Ground-state conditions on ⟨Z⟩ for the spin-1/2 anisotropic XY model in a field on a bond-depleted diamond lattice, J = (1, 1, 1, 1), η = −0.5, h = 1.2

Spins 1/2 with Pauli matrices X, Y, Z sit on an infinite diamond lattice with 1/4 of its bonds removed. Its 3D cell has eight sites (A1 to A4, B1 to B4), and B2(0,0,1) is B2 shifted by (0,0,1) cells. Each cell's twelve bonds form four symmetry classes:
class 1, J₁ = 1: A1–B2, A2–B1, A3–B3, A4–B4 (making dimers)
class 2, J₂ = 1: A1–A2, A3–A4 (making dimers)
class 3, J₃ = 1: B1–B2(0,0,1), B3–B4(0,0,−1) (making dimers)
class 4, J₄ = 1: A1–A3, A1–A3(1,0,0), A2–A4(0,1,0), A2–A4(1,1,0) (making chains)
H = Σ J (XᵢXⱼ + η YᵢYⱼ) − h Σ Zᵢ counts each bond once, with η = −0.5 and h = 1.2. Bound m(B), the mean of ⟨Z⟩ over the B sites, from both sides, for every periodic state that has the least energy per site, e.

Bounds and ranges are rounded outwards (lower ends down, upper ends up), and a tiny safety margin can shift even round values. Widths and percentages come from the printed numbers.

Let x₁, x₂, x₃, x₄ be the means of ⟨XX⟩ over each class, y₁, y₂, y₃, y₄ those of ⟨YY⟩ over each class and m(A), m(B) those of ⟨Z⟩ over each letter's sites. Then e = 0.5 x₁ + 0.25 x₂ + 0.25 x₃ + 0.5 x₄ − 0.25 y₁ − 0.125 y₂ − 0.125 y₃ − 0.25 y₄ − 0.6 m(A) − 0.6 m(B). A ground state is stationary, ⟨[H, O]⟩ = 0 for any local O. It is also stable, ⟨P†[H, P]⟩ ≥ 0, as no local operator P can lower its energy (Bratteli–Kishimoto–Robinson). Both conditions are linear in the state, so they survive averaging over symmetries.

Call B1 site 0 and its neighbours A2, B2(0,0,1) sites 1 to 2. Then
  [H, X₀]/2i = −1.2 Y₀ + 0.5 Z₀Y₁ + 0.5 Z₀Y₂
  [H, Y₀]/2i = 1.2 X₀ + Z₀X₁ + Z₀X₂
For P = aX₀ + ibY₀, stability reads a²(1.2 m(B) + 0.5 y₁ + 0.5 y₃) + 2ab(−1.2) + b²(1.2 m(B) − x₁ − x₃) ≥ 0 for all real a and b. In particular a = ±b gives 2.4 m(B) + 0.5 y₁ + 0.5 y₃ − x₁ − x₃ − 2.4 ≥ 0 and 2.4 m(B) + 0.5 y₁ + 0.5 y₃ − x₁ − x₃ + 2.4 ≥ 0.
Stationarity of Y₀X₁, with equivalent strings merged and A1 as site 3 and A4(0,1,0) as site 4, is
  m(B) + 0.5 m(A) + 1.2 x₁ − 1.2 y₁ + 0.5 ⟨Y₀Z₁Y₃⟩ + ⟨Y₀Z₁Y₄⟩ + ⟨Z₀X₁X₂⟩ = 0.

Any state bounds e from above. These repeat a unit along the given cell vectors, perhaps with commuting or disjoint gates on top, so that interval arithmetic can evaluate them on the infinite lattice.
optimized unit | repeated by | e ≤
eight unentangled spins | (1,0,0) (0,1,0) (0,0,1) | −1.7653
eight spins with 12 commuting gates exp(−iθSᶻSᶻ), one a bond, in local axes | (1,0,0) (0,1,0) (0,0,1) | −1.8464
one 16-site cluster | (1,1,0) (1,0,−1) (1,−1,0) | −1.8307
one 16-site cluster joined by four 4-site gates | (2,0,0) (1,0,−1) (0,1,0) | −1.8492

The matrix ⟨P†Q⟩ over any list of operators is positive semidefinite in every state. A ground state averaged over symmetries keeps its energy, so entries can be equated under translations and 8 point operations, and many vanish or coincide by spin symmetries and time reversal. Optimizing over the remaining entries, or moments, is a semidefinite program, whose dual certificate is verified in interval arithmetic. Lists are centred on A1 and B1, with 1 included, and reach is the sum of an operator's sites' distances from the centre, in bonds. This positivity uses X, Y, Z to reach 2 (45+21); H's own bond strings to reach 1 (8+4); other Pauli strings on bonds to reach 1 (28+14); products of spins two steps apart to reach 2 (144+45). Stability uses X, Y, Z to reach 1 (15+9); bond strings to reach 1 (36+18). The equations come from those short products O of two listed operators whose commutator needs no new moment. Each row minimizes and maximizes m(B), and also e where no trial energy is assumed.
row | constraints | moments | equations | m(B) | width, of the possible 2 | e | seconds for m(B)
1 | positivity, and e at most the unentangled state's | 1175 | 0 | 0.191 to 0.925 | 37% | ≥ −1.8755 | 3
2 | positivity, and e at most the best trial state's | 1175 | 0 | 0.425 to 0.796 | 19% | ≥ −1.8755 | 2
3 | positivity and stationarity, with no trial state | 1175 | 41 | −0.877 to 0.877 | 88% | −1.8735 to 1.8735 | 2
4 | row 3, and stability for P on one site | 1175 | 41 | 0.388 to 0.868 | 24% | −1.8735 to −1.1999 | 3
5 | row 3, and stability for sums of one-site operators | 1175 | 41 | 0.442 to 0.862 | 21% | −1.8735 to −1.2323 | 4
6 | row 5, with bond strings in those sums | 1175 | 41 | 0.603 to 0.847 | 12% | −1.8735 to −1.6369 | 4
7 | row 6 without stationarity | 1175 | 0 | 0.596 to 0.851 | 13% | −1.8754 to −1.6145 | 4
8 | row 6, and e at most the best trial state's | 1175 | 41 | 0.603 to 0.708 | 5.3% | ≥ −1.8735 | 4
9 | row 8 with longer lists | 2729 | 207 | 0.606 to 0.693 | 4.4% | ≥ −1.8659 | 42

Row 9 takes H's own bond strings to reach 3 (28+12); three-spin products to reach 2 (162+27) for positivity and X, Y, Z to reach 2 (45+21) for stability. The trial energy alone (row 2) leaves a window of 0.371, stability and stationarity alone (row 6) leave 0.244, and together (row 8) they leave 0.105. With no wavefunction at all, the conditions prove e ≤ −1.6369, which is weaker than even the unentangled state.

The rows' certificates aren't printed. Row 9 gives the best lower bound on e, and a trial state the best upper one. So −1.8659 ≤ e ≤ −1.8492, which is 0.0839 to 0.1006 below the unentangled state's −1.7653. Diagonalizing 16 sites with periods (1,1,0) (1,−1,0) (0,0,1) gives an uncertified −1.8596.
The result is 0.606 ≤ m(B) ≤ 0.693, from row 9. The unentangled state has 0.559, which is ruled out, and the best trial state has 0.617. Row 8 also bounds other symmetry-averaged means:
mean | proved range
x₁ | −0.711 to −0.563
x₂ | −0.838 to −0.616
x₃ | −0.694 to −0.558
XX on A1–A4 (2 steps apart) | 0.523 to 0.817
XX on A1–B1 (2 steps apart) | 0.390 to 0.668
XX on A1–B4 (3 steps apart) | −0.701 to −0.313

At other fields, row 6 needs no trial state to give:
h | m(B) | e | width of e's range, relative to its lower end
0.45 | −0.021 to 0.715 | −1.6019 to −0.7945 | 50%
0.7 | 0.302 to 0.778 | −1.6655 to −1.1209 | 33%
0.95 | 0.483 to 0.817 | −1.7563 to −1.4000 | 20%
1.45 | 0.696 to 0.870 | −2.0157 to −1.8589 | 7.8%
1.7 | 0.771 to 0.889 | −2.1811 to −2.0787 | 4.7%
2.2 | 0.872 to 0.918 | −2.5678 to −2.5243 | 1.7%